An exciton in an anisotropic sheet

The reduced masses along x and y are 1 and 20. In effective atomic units H = ½p_x² + 0.025p_y² − 1/r. Enclose E, the lowest level with odd parity under x → −x and odd parity under y → −y, in the 2D continuum.

Bounds are rounded outwards (lower ones down, upper ones up). Gaps and percentages come from the printed numbers.

Lowering every inverse mass to 0.05 leaves a Coulomb level with n = 5/2, so E ≥ −1/(2·0.05·2.5²) ≥ −1.6000. The kinetic energy contains 0.025(p_x² + p_y²) and 0.475p_x². Each can take part of the charge, as a Coulomb problem in 2 and 1 dimensions with n ≥ 5/2 and 1. Shares in the ratio 0.3125 : 0.95 give E ≥ −1/2.525 ≥ −0.3961. From above, the trial function r² e^(−λr) with n, abs(m) = 5/2, 2 has ⟨H⟩ = 0.2625λ² − 0.4λ, and λ = 0.76 gives E ≤ −0.1523.

To prove E ≥ ε, show that H − ε has no negative eigenvalue. For a share t of the kinetic energy, write H − ε = [t(p² + λ²)/2 − 1/r] + W. The bracket is diagonal in the Sturmians, which are Coulomb functions with the common exponent λ and ⟨1/r⟩ = 1. Its entries are tλn − 1, with n = radial nodes + |m| + ½, so only the first few are negative. W is a sum of squares ‖Xψ‖². Projecting each Xψ on a few Sturmians can only lower it, and leaves a finite matrix (Bazley–Fox).

Take t = 0.05, λ = 3.5 and ε = −0.3063, so that W = 0.475p_x² + 0.00005. Drop the last term, which is positive. Let c₁ to c₉ be ψ's coefficients on (n, abs(m)) = (5/2, 2), (7/2, 2), (9/2, 2), (9/2, 4), (11/2, 2), (11/2, 4), (13/2, 2), (13/2, 4), (13/2, 6). The bracket is nonnegative on all others, and on these it gives
  −0.5625c₁² − 0.3875c₂² − 0.2125c₃² − 0.2125c₄² − 0.0375c₅² − 0.0375c₆² + 0.1375c₇² + 0.1375c₈² + 0.1375c₉².
Projected on n ≤ 11/2, the term in p_x² adds
  2.066(c₁ + 0.4311c₂ − 0.04174c₃ − 0.6627c₄ − 0.07794c₅ − 0.2700c₆ − 0.04008c₇ − 0.1098c₈)²
  + 2.404(c₂ + (20√3/69)c₃ + (5√21/483)c₄ − (11√7/161)c₅ − 0.6262c₆ − (4√14/161)c₇ − 0.2546c₈)²
  + 2.530(c₃ + (√7/28)c₄ + (3√21/35)c₅ + (3√7/140)c₆ − (√42/35)c₇ − (3√35/35)c₈)²
  + 2.635(c₄ + (11/93)c₆ − (4√5/93)c₈ − (4√330/93)c₉)²
  + 1.995(c₅ + (√3/12)c₆ + (√2/2)c₇ + (√15/12)c₈)²
  + 1.106(c₆ + (√5/5)c₈ + 0.2202c₉)²
  + 0.8313(c₇)²
  + 0.8313(c₈)²
  + 0.8313(c₉)².
The sum has the diagonal 1.50, 2.40, 2.93, 3.36, 2.44, 2.25, 2.08, 2.25, 2.63. Eliminating c₉ down to c₁ gives the pivots 2.63, 2.22, 1.82, 1.86, 1.48, 1.53, 1.09, 0.577, 0.052. With no negative pivots, E ≥ −0.3063.

Now every square is projected on n ≤ N + 1 and abs(m) ≤ max abs(m) + 1. The upper bound is Rayleigh–Ritz's on n ≤ N, with its own λ, and both are checked in interval arithmetic.
N | max abs(m) | functions | λ | t | lower | upper | gap/binding | seconds, given λ
5/2 | 2 | 1 | 4 | 0.046 | −0.37 | −0.152 | 0.91 | 0.03
7/2 | 3 | 2 | 3.5 | 0.049 | −0.313 | −0.152 | 0.67 | 0.05
9/2 | 4 | 4 | 3.5 | 0.048 | −0.300 | −0.199 | 0.42 | 0.05
13/2 | 6 | 9 | 3 | 0.049 | −0.268 | −0.221 | 0.20 | 0.06
17/2 | 8 | 16 | 2.5 | 0.049 | −0.250 | −0.2320 | 0.075 | 0.06
23/2 | 11 | 30 | 2.5 | 0.049 | −0.2414 | −0.2363 | 0.021 | 0.05
31/2 | 12 | 54 | 3 | 0.049 | −0.23986 | −0.23826 | 0.0067 | 0.05
43/2 | 14 | 98 | 3 | 0.049 | −0.23938 | −0.23885 | 0.0022 | 0.07
59/2 | 17 | 168 | 3 | 0.049 | −0.239230 | −0.23905 | 7.5e-4 | 0.1
83/2 | 21 | 310 | 3 | 0.049 | −0.2391707 | −0.239150 | 8.7e-5 | 0.3
115/2 | 26 | 572 | 3 | 0.049 | −0.23916350 | −0.23916271 | 3.3e-6 | 1
The binding energy obeys 0.23916271 ≤ −E ≤ 0.23916350, and relative gaps use its lower end. The earlier lower bounds fall short of the best upper one by 569% (heaviest mass), 66% (split charge) and 28% (the worked projection).

At N = 83/2 and ε = −0.2391707, W = 0.4755p_x² + 0.0005p_y² + 0.0186707. Without the term in p_x², the bound is −1.7; without p_y², the bound is −0.2404.

Keeping only the lowest angular momenta, at N = 83/2 and the same λ, with t searched afresh:
max abs(m) | its weight in ψ at N = 115/2 (uncertified) | lower | upper
2 | 0.5644 | none found | −0.152
4 | 0.2853 | −0.292 | −0.200
6 | 0.1022 | −0.258 | −0.222
8 | 0.0331 | −0.2451 | −0.2327
10 | 0.0104 | −0.2411 | −0.2367

The best Ritz function's moments (uncertified), with the first trial's in brackets, are ⟨1/r⟩ ≈ 0.478 (0.304), ⟨x²⟩ ≈ 7.55 (9.09), ⟨y²⟩ ≈ 1.05 (9.09), ⟨p_x²⟩ ≈ 0.361 (0.289) and ⟨p_y²⟩ ≈ 2.34 (0.289).

Varying the mass along y:
mass along y | binding at least | at most
6 | 0.16882 | 0.16884
14 | 0.21819 | 0.21820
20 | 0.23916 | 0.23917
28 | 0.25868 | 0.25871

The sector's lowest level of H + gp_y² is concave in g, and its slope is the mean ⟨p_y²⟩. So the chords between lower bounds at ±g and E ≤ −0.23916271 enclose that mean.
g | lower at g | lower at −g | mean ≥ | ≤
0.007 | −0.22466746 | −0.25824025 | 2.07 | 2.73
0.0008 | −0.23731939 | −0.24106537 | 2.304 | 2.379
0.00008 | −0.23897654 | −0.23935103 | 2.327 | 2.354